Two-electron density-matrix bounds for cyanic acid (HOCN), (10e, 9o)

The model geometry is planar Cs, with these bond lengths in Å: C–O 1.29; C–N 1.16; O–H 0.96. Angles: O–C–N 180°, H–O–C 112°. H is the Coulomb Hamiltonian of 10 electrons in the 9 natural orbitals of a ¹A′ CASSCF/cc-pVDZ solution, with 6 inner orbitals (5 a′, 1 a″) kept full. This finite model is defined by its integrals in double precision, and its lower bounds say nothing about the continuum.

Orbitals (Cs labels; main atomic weights):
1 (a′): mainly s; N 2s 79%
2 (a′): σ(C–O); O 2p 58%, C 2s 19%
3 (a′): σ(C–N); N 2p 64%, C 2p 17%
4 (a″): π(C–N); N 2p 57%, C 2p 40%
5 (a′): in-plane π(C–N); N 2p 53%, C 2p 44%
6 (a′): in-plane π*(C–N); C 2p 50%, N 2p 45%
7 (a″): π*(C–N); C 2p 52%, N 2p 42%
8 (a′): σ*(C–O, C–N); C 2s 56%, N 2p 17%
9 (a′): σ*(C–O, C–N); C 2p 49%, O 2p 14%, N 2s 13%

The determinant Φ with occupations |222220000⟩ lies at −167.7372 hartree. E is H's lowest singlet eigenvalue, in millihartree (mEh) from there, and −E will be called the correlation energy. How closely does each positivity condition bound E, and what does it forbid?

Energy bounds are rounded outwards (lower ones down, upper ones up). The gaps and percentages that follow come from the printed numbers, and are rounded down where marked ≥.

⟨H⟩ is linear in the one- and two-electron density matrices (the moments), so its minimum under conditions that every state obeys is a lower bound, here certified in interval arithmetic. The minimizing moments are called the optimum. With annihilators a, occupations n = a†a and their total N, ⟨B†B⟩ ≥ 0 for any linear combination B of monomials aa (D), a†a† (Q) or a†a (G). For aaa (T1) or a†aa (T2), the three-electron terms cancel in ⟨B†B + BB†⟩ ≥ 0. The moments are spin-invariant, and obey the sum rules ⟨X(N − 10)⟩ = ⟨XS_z⟩ = 0 for X = 1 or a†a. So the 10 electrons form 15 singlet and 30 triplet pairs, and the 8 holes 10 and 18. The 990 distinct moments fill blocks of these sizes.
operators | A′ | A″
D, Q, spin 0 | 31 | 14
D, Q, spin 1 | 22 | 14
G, spin 0 | 53 | 28
G, spin 1 | 53 | 28
T1, spin 1/2 | 140 | 100
T1, spin 3/2 | 42 | 42
T2, spin 1/2 | 427 | 302
T2, spin 3/2 | 182 | 142

H couples Φ by V = 250 mEh to a function with occupations |222111100⟩ that lies Δ = 1281 above it, so those two alone reach about Δ/2 − √(V² + Δ²/4) = −47. Full CI (2,744 ¹A′ functions) gives a state Ψ with the leading weights |222220000⟩ 0.924, |222111100⟩ 0.017, |222202000⟩ 0.014, |222020200⟩ 0.013, |221211010⟩ 0.0057, |221120110⟩ 0.0056 and occupations 1.994, 1.983, 1.978, 1.945, 1.942, 0.061, 0.058, 0.028, 0.012. Ψ proves E ≤ −150.598 and is numerically exact, so a lower bound's gap to that is its own slack. Among cheaper upper bounds, CISD (133 functions) gives −139.8, CISDT (563 functions) gives −140.7 and CISDTQ (1,429 functions) gives −150.30.

In the ladder, Pauli caps each spin orbital at one electron. An eigenvalue is the least value of a condition's mean square over B with coefficients of norm 1, and the last column has those below −10⁻⁵ of the next two conditions, at each optimum.
conditions | E ≥ | gap | gap over −E | seconds | eigenvalues
D | −9387 | 9236.402 | 6133% | 0.9 | Q −4.0, G −20
D+Pauli | −5834 | 5683.402 | 3774% | 0.8 | Q −1.0, G −5.9
DQ | −997 | 846.402 | 562% | 0.8 | G −1.8, T1 −0.36
DG | −185.8 | 35.202 | 23% | 1.3 | Q −0.056, T1 −0.052
DQG | −166.70 | 16.102 | 11% | 1.4 | T1 −0.0069, T2 −0.0096
DQG+T1 | −158.07 | 7.472 | 5.0% | 2.9 | T2 −0.0023
DQG+T2 | −151.516 | 0.918 | 0.61% | 21 | –
DQG+T1+T2 | −151.516 | 0.918 | 0.61% | 23 | –

D alone lets orbital 2 [σ(C–O)] hold 4.82 electrons, and Pauli closes 38% of the D gap.

The D+Pauli optimum violates Q, for example on orbital 2 [σ(C–O)]. For B = a†₂↑a†₂↓, B†B = (1−n₂↑)(1−n₂↓) = 1 − n₂↑ − n₂↓ + n₂↑n₂↓ has the mean 0.007 in Ψ, but −0.991 in that optimum. In all, Q closes 85% of the D+Pauli gap. Imposing this inequality alone gives E ≥ −5413, or 8.7% of the gain from Q.

The DQ optimum violates G, for example on orbitals 6 [in-plane π*(C–N)] and 7 [π*(C–N)]. Take B₁ = a†₇↓a₆↓ and B₂ = a†₆↑a₇↑.
rounded mean of | Ψ | DQ
B₁†B₁ = n₆↓(1−n₇↓) = n₆↓ − n₆↓n₇↓ | 0.027 | −0.012
B₂†B₂ = (1−n₆↑)n₇↑ = n₇↑ − n₆↑n₇↑ | 0.025 | −0.031
B₁†B₂ = a†₆↓a₇↓a†₆↑a₇↑ = a†₆↑a†₆↓a₇↓a₇↑ | 0.004 | 0.172
The last column's −0.031 for B₂ is already impossible, and the cross term makes it worse. For B = B₁ − B₂, ⟨B†B⟩ = −0.012 − 0.031 − 2×0.172 = −0.387, against 0.044 in Ψ. In all, G closes 98% of the DQ gap. Imposing this 2×2 block alone gives E ≥ −991, or 0.7% of the gain from G. All of G on these 2 orbitals gives E ≥ −989, or 1.0% of that gain.

The DG optimum violates Q, for example on orbitals 4 [π(C–N)] and 7 [π*(C–N)]. Take B₁ = a†₇↑a†₇↓ and B₂ = a†₄↑a†₄↓.
rounded mean of | Ψ | DG
B₁†B₁ = (1−n₇↑)(1−n₇↓) = 1 − n₇↑ − n₇↓ + n₇↑n₇↓ | 0.958 | 0.954
B₂†B₂ = (1−n₄↑)(1−n₄↓) = 1 − n₄↑ − n₄↓ + n₄↑n₄↓ | 0.015 | 0.012
B₁†B₂ = a₇↓a₇↑a†₄↑a†₄↓ = a†₄↑a†₄↓a₇↓a₇↑ | −0.115 | −0.133
In the last column the cross term's size exceeds the Cauchy–Schwarz limit √(0.954×0.012) = 0.107. For B = B₁ + 6B₂, ⟨B†B⟩ = 0.954 + 36×0.012 − 12×0.133 = −0.210, against 0.118 in Ψ. In all, Q closes 54% of the DG gap. Imposing this 2×2 block alone gains next to nothing. All of Q on these 2 orbitals gains next to nothing.

The DQG optimum violates T1, for example on orbitals 2 [σ(C–O)], 3 [σ(C–N)] and 8, 9 [σ*(C–O, C–N)]. Take B₁ = a₉↑a₈↑a₂↑ and B₂ = a₉↑a₈↑a₃↑ (braces are anticommutators).
rounded mean of | Ψ | DQG
{B₁†, B₁} = n₂↑n₈↑n₉↑ + (1−n₂↑)(1−n₈↑)(1−n₉↑) = 1 − n₂↑ − n₈↑ − n₉↑ + n₂↑n₈↑ + n₂↑n₉↑ + n₈↑n₉↑ | 0.0009 | 0.0010
{B₂†, B₂} = n₃↑n₈↑n₉↑ + (1−n₃↑)(1−n₈↑)(1−n₉↑) | 0.0018 | 0.0007
{B₁†, B₂} = [n₈↑n₉↑ − (1−n₈↑)(1−n₉↑)]a†₂↑a₃↑ = −(1 − n₈↑ − n₉↑)a†₂↑a₃↑ | 0.0011 | 0.0024
In the last column the cross term's size exceeds the Cauchy–Schwarz limit √(0.0010×0.0007) = 0.0008. For B = B₁ − B₂, ⟨B†B + BB†⟩ = 0.0010 + 0.0007 − 2×0.0024 = −0.0031, against 0.0005 in Ψ. In all, T1 closes 54% of the DQG gap. Imposing this 2×2 block alone gives E ≥ −166.34, or 4.2% of the gain from T1. All of T1 on these 4 orbitals gives E ≥ −165.61, or 13% of that gain.

The DQG optimum violates T2, for example on orbitals 2 [σ(C–O)], 3 [σ(C–N)] and 7 [π*(C–N)]. Take B₁ = a†₃↓a₇↓a₂↑ and B₂ = a†₂↓a₇↓a₂↑.
rounded mean of | Ψ | DQG
{B₁†, B₁} = n₂↑(1−n₃↓)n₇↓ + (1−n₂↑)n₃↓(1−n₇↓) = n₃↓ − n₂↑n₃↓ + n₂↑n₇↓ − n₃↓n₇↓ | 0.0095 | 0.0047
{B₂†, B₂} = n₂↑(1−n₂↓)n₇↓ + (1−n₂↑)n₂↓(1−n₇↓) | 0.0017 | 0.0001
{B₁†, B₂} = −[n₂↑n₇↓ − (1−n₂↑)(1−n₇↓)]a†₂↓a₃↓ = (1 − n₂↑ − n₇↓)a†₂↓a₃↓ | 0.0016 | 0.0022
In the last column the cross term's size exceeds the Cauchy–Schwarz limit √(0.0047×0.0001) = 0.0007. For B = B₁ − 2B₂, ⟨B†B + BB†⟩ = 0.0047 + 4×0.0001 − 4×0.0022 = −0.0037, against 0.0099 in Ψ. In all, T2 closes 94% of the DQG gap. Imposing this 2×2 block alone gains next to nothing. All of T2 on these 3 orbitals gives E ≥ −166.66, or 0.3% of the gain from T2.

The DQG+T1 optimum violates T2, for example on orbitals 1 [mainly s] and 8 [σ*(C–O, C–N)]. For B = a†₁↓a₈↓a₁↑, {B†, B} = n₁↑(1−n₁↓)n₈↓ + (1−n₁↑)n₁↓(1−n₈↓) = n₁↓ − n₁↑n₁↓ + n₁↑n₈↓ − n₁↓n₈↓ has the mean 0.00086 in Ψ, but −0.00007 in that optimum. In all, T2 closes 88% of the DQG+T1 gap. Imposing this inequality alone gains next to nothing. All of T2 on these 2 orbitals gives E ≥ −158.04, or 0.5% of the gain from T2.

The optima's moments, here and above, are uncertified. In this selection, n with no arrow counts both spins, and S is an orbital's spin.
rounded mean of | Ψ | DQG+T1+T2 | DQG+T1 | DQG | DQ
n₁ | 1.994 | 1.994 | 1.993 | 1.991 | 1.555
n₂ | 1.983 | 1.983 | 1.982 | 1.979 | 1.704
n₃ | 1.978 | 1.977 | 1.975 | 1.973 | 1.606
n₄ | 1.945 | 1.943 | 1.939 | 1.937 | 1.611
n₅ | 1.942 | 1.940 | 1.937 | 1.933 | 1.624
n₆ | 0.061 | 0.063 | 0.067 | 0.072 | 0.517
n₇ | 0.058 | 0.059 | 0.063 | 0.068 | 0.479
n₈ | 0.028 | 0.028 | 0.032 | 0.032 | 0.584
n₉ | 0.012 | 0.012 | 0.012 | 0.014 | 0.320
a†₆↑a†₆↓a₅↓a₅↑ | −0.120 | −0.121 | −0.123 | −0.122 | −0.423
a†₇↑a†₇↓a₄↓a₄↑ | −0.115 | −0.116 | −0.118 | −0.116 | −0.430
a†₈↑a†₈↓a₂↓a₂↑ | −0.046 | −0.046 | −0.048 | −0.043 | −0.034
S₄·S₇ | −0.015 | −0.015 | −0.016 | −0.015 | 0.001
S₅·S₆ | −0.015 | −0.014 | −0.016 | −0.015 | 0.000

So −151.516 ≤ E ≤ −150.598. CISD provably holds at least 139.8/166.70 ≥ 83.8% of the correlation energy by DQG, and 139.8/151.516 ≥ 92.2% by DQG+T1+T2.